Ternary alloy on the honeycomb lattice: how to share the energy among clusters

The infinite honeycomb lattice consists of the integer points (x, y) with x − y not divisible by 3, with metric R² = x² + xy + y². Each site holds an atom X, Y or Z. An X or Y has the energy −μ, and a pair of them has V, labelled by its symmetry class and species. Z has no energy.

class | R² | example | pairs per site
1 | 1 | (1,0) to (0,1) | 3/2
2 | 3 | (2,0) to (0,1) | 3

Bound the ground-state energy per site, E₀, for (V₁_XX, V₁_YY, V₁_XY, V₂_XX, V₂_YY, V₂_XY, μ_X, μ_Y) = (4, 3, 4, 3, 2, −1, 4, 14), (5, 4, 2, 3, 3, 1, 10, 10) and (4, 2, −1, 1, 2, −2, 2, 6).

With θ and P the fractions of sites and of ordered pairs that hold those species, the energy per site is E = (3/2)V₁_XX P₁_XX + (3/2)V₁_YY P₁_YY + 3V₁_XY P₁_XY + 3V₂_XX P₂_XX + 3V₂_YY P₂_YY + 6V₂_XY P₂_XY − μ_X θ_X − μ_Y θ_Y. If a cluster's energy ε averages to E over its symmetry images, then E₀ ≥ min ε. Equal shares divide each coefficient by the number of such terms in the cluster. Optimized shares, from a linear program, move weight between terms that are congruent under the lattice's symmetries. Consistent marginals also allow differences of congruent products that are not in H, which average to zero too. Every bound is checked exactly on all states. The clusters need not be nested, and a site's letter also stands for its value.

sites | cluster | terms in θ_X, θ_Y, P₁_XX, P₁_YY, P₁_XY, P₂_XX, P₂_YY, P₂_XY | states up to symmetry
4 | a (1,−1), b (1,0), c (2,0), d (0,1) | 4, 4, 3, 3, 6, 3, 3, 6 | 30
6 | a (1,0), b (2,0), c (0,1), d (2,1), e (0,2), f (1,2) | 6, 6, 6, 6, 12, 6, 6, 12 | 92
7 | a (1,0), b (2,0), c (−1,1), d (0,1), e (2,1), f (0,2), g (1,2) | 7, 7, 7, 7, 14, 8, 8, 16 | 1215

The 4-site cluster can be checked by hand. The table below lists its states up to symmetry, with their sums of the terms in θ_X, θ_Y, P₁_XX, P₁_YY, P₁_XY, P₂_XX, P₂_YY, P₂_XY, and their energies.
For (4, 3, 4, 3, 2, −1, 4, 14), equal shares for (θ_X, θ_Y, P₁_XX, P₁_YY, P₁_XY, P₂_XX, P₂_YY, P₂_XY) are (−1, −7/2, 2, 3/2, 2, 3, 2, −1), which gives ε₁ ≥ −8. Adding (3/2)(aˣ + cˣ + dˣ) − (9/2)bˣ + (1/4)(aʸ + cʸ + dʸ) − (3/4)bʸ + (3/4)(aʸbˣ + bˣcʸ + bˣdʸ) − (3/4)(aˣbʸ + bʸcˣ + bʸdˣ) (aˣ is 1 if a holds X, and otherwise 0), which averages to 0, gives ε₁′ ≥ −6.
For (5, 4, 2, 3, 3, 1, 10, 10), equal shares are (−5/2, −5/2, 5/2, 2, 1, 3, 3, 1), which gives ε₂ ≥ −4.
For (4, 2, −1, 1, 2, −2, 2, 6), equal shares are (−1/2, −3/2, 2, 1, −1/2, 1, 2, −2), which gives ε₃ ≥ −7. Adding −(1/2)(aʸbˣ + bˣcʸ + bˣdʸ) + (1/2)(aˣbʸ + bʸcˣ + bʸdˣ), which averages to 0, gives ε₃′ ≥ −6.

abcd | sums of its terms | 2ε₁ | 4ε₁′ | 2ε₂ | 2ε₃ | 2ε₃′
ZZZZ | 0, 0, 0, 0, 0, 0, 0, 0 | 0 | 0 | 0 | 0 | 0
ZZZX | 1, 0, 0, 0, 0, 0, 0, 0 | −2 | 2 | −5 | −1 | −1
ZZZY | 0, 1, 0, 0, 0, 0, 0, 0 | −7 | −13 | −5 | −3 | −3
ZZXX | 2, 0, 0, 0, 0, 1, 0, 0 | 2 | 16 | −4 | 0 | 0
ZZXY | 1, 1, 0, 0, 0, 0, 0, 1 | −11 | −15 | −8 | −8 | −8
ZZYY | 0, 2, 0, 0, 0, 0, 1, 0 | −10 | −18 | −4 | −2 | −2
ZXZZ | 1, 0, 0, 0, 0, 0, 0, 0 | −2 | −22 | −5 | −1 | −1
ZXZX | 2, 0, 1, 0, 0, 0, 0, 0 | 0 | −12 | −5 | 2 | 2
ZXZY | 1, 1, 0, 0, 1, 0, 0, 0 | −5 | −24 | −8 | −5 | −6
ZXXX | 3, 0, 2, 0, 0, 1, 0, 0 | 8 | 10 | 1 | 7 | 7
ZXXY | 2, 1, 1, 0, 1, 0, 0, 1 | −5 | −18 | −6 | −6 | −7
ZXYY | 1, 2, 0, 0, 2, 0, 1, 0 | −4 | −18 | −5 | −5 | −7
ZYZZ | 0, 1, 0, 0, 0, 0, 0, 0 | −7 | −17 | −5 | −3 | −3
ZYZX | 1, 1, 0, 0, 1, 0, 0, 0 | −5 | −10 | −8 | −5 | −4
ZYZY | 0, 2, 0, 1, 0, 0, 0, 0 | −11 | −24 | −6 | −4 | −4
ZYXX | 2, 1, 0, 0, 2, 1, 0, 0 | 3 | 9 | −5 | −5 | −3
ZYXY | 1, 2, 0, 1, 1, 0, 0, 1 | −11 | −21 | −7 | −10 | −9
ZYYY | 0, 3, 0, 2, 0, 0, 1, 0 | −11 | −23 | −1 | −1 | −1
XZXX | 3, 0, 0, 0, 0, 3, 0, 0 | 12 | 42 | 3 | 3 | 3
XZXY | 2, 1, 0, 0, 0, 1, 0, 2 | −9 | −5 | −5 | −11 | −11
XZYY | 1, 2, 0, 0, 0, 0, 1, 2 | −16 | −24 | −5 | −11 | −11
XXXX | 4, 0, 3, 0, 0, 3, 0, 0 | 22 | 44 | 13 | 14 | 14
XXXY | 3, 1, 2, 0, 1, 1, 0, 2 | 1 | 0 | 2 | −5 | −6
XXYY | 2, 2, 1, 0, 2, 0, 1, 2 | −6 | −16 | −1 | −10 | −12
XYXX | 3, 1, 0, 0, 3, 3, 0, 0 | 17 | 40 | 4 | −3 | 0
XYXY | 2, 2, 0, 1, 2, 1, 0, 2 | −5 | −6 | −2 | −14 | −12
XYYY | 1, 3, 0, 2, 1, 0, 1, 2 | −13 | −24 | 0 | −11 | −10
YZYY | 0, 3, 0, 0, 0, 0, 3, 0 | −9 | −15 | 3 | 3 | 3
YXYY | 1, 3, 0, 0, 3, 0, 3, 0 | 1 | −4 | 4 | −1 | −4
YYYY | 0, 4, 0, 3, 0, 0, 3, 0 | −7 | −14 | 10 | 6 | 6

For (4, 3, 4, 3, 2, −1, 4, 14), take species X at (1,0); species Z at (2,0), (0,1); otherwise species Y, with periods (3,0), (0,3) (6-site √3×√3 cell). Its moments (θ_X, θ_Y, P₁_XX, P₁_YY, P₁_XY, P₂_XX, P₂_YY, P₂_XY) are (1/6, 1/2, 0, 2/9, 1/18, 0, 1/6, 1/6), so E₀ ≤ −6. The table gives a lowest state of each cluster under equal shares, and its lower bounds. Gaps, in brackets, are relative to the ordering energy (a uniformly random configuration’s energy minus this one’s), −5/2 + 6 = 7/2. Consistent marginals gain nothing over optimized shares on these clusters. An entry “same” repeats the bound to its left.

sites | lowest state | equal | optimized
4 | XZYY | −8 (57%) | −6
6 | ZXYZYY | −37/6 (4.8%) | same
7 | XZYZYYY | −387/56 (26%) | −6

So E₀ = −6. On 4 sites equal shares pick XZYY, which, averaged over the cluster's symmetries, gives ⟨bˣ⟩ = 0 but ⟨aˣ⟩ = 1/3, although these are congruent.

For (5, 4, 2, 3, 3, 1, 10, 10), take species Y at (0,1), (2,1); species X at (1,0), (1,2); otherwise species Z, with periods (2,2), (−2,4) (8-site 2×2 cell). Its moments are (1/4, 1/4, 0, 0, 1/12, 0, 0, 1/12), so E₀ ≤ −4. Gaps, in brackets, are relative to the ordering energy, −11/6 + 4 = 13/6. Consistent marginals gain nothing over optimized shares on these clusters.

sites | lowest state | equal | optimized
4 | ZZXY | −4 | same
6 | ZXYYXZ | −14/3 (31%) | same
7 | ZXYZZXY | −127/28 (25%) | −4

So E₀ = −4. On 7 sites equal shares pick ZXYZZXY, which gives ⟨aʸ⟩ = 0 but ⟨bʸ⟩ = 1/2.

For (4, 2, −1, 1, 2, −2, 2, 6), take species Y where x + y ≡ 0 mod 2; otherwise species X (4-site cell). Its moments are (1/2, 1/2, 1/6, 1/6, 1/3, 1/6, 1/6, 1/3), so E₀ ≤ −6. Gaps, in brackets, are relative to the ordering energy, −7/3 + 6 = 11/3. Consistent marginals gain nothing over optimized shares on these clusters.

sites | lowest state | equal | optimized
4 | XYXY | −7 (27%) | −6
6 | XYYYYX | −20/3 (18%) | same
7 | XXYYYXY | −381/56 (22%) | −6

So E₀ = −6. On 4 sites equal shares pick XYXY, which gives ⟨aˣbʸ⟩ = 2/3 but ⟨aʸbˣ⟩ = 0.

The linear programs for the two largest clusters took 0.04 s on 6 sites and 0.7 s on 7 sites.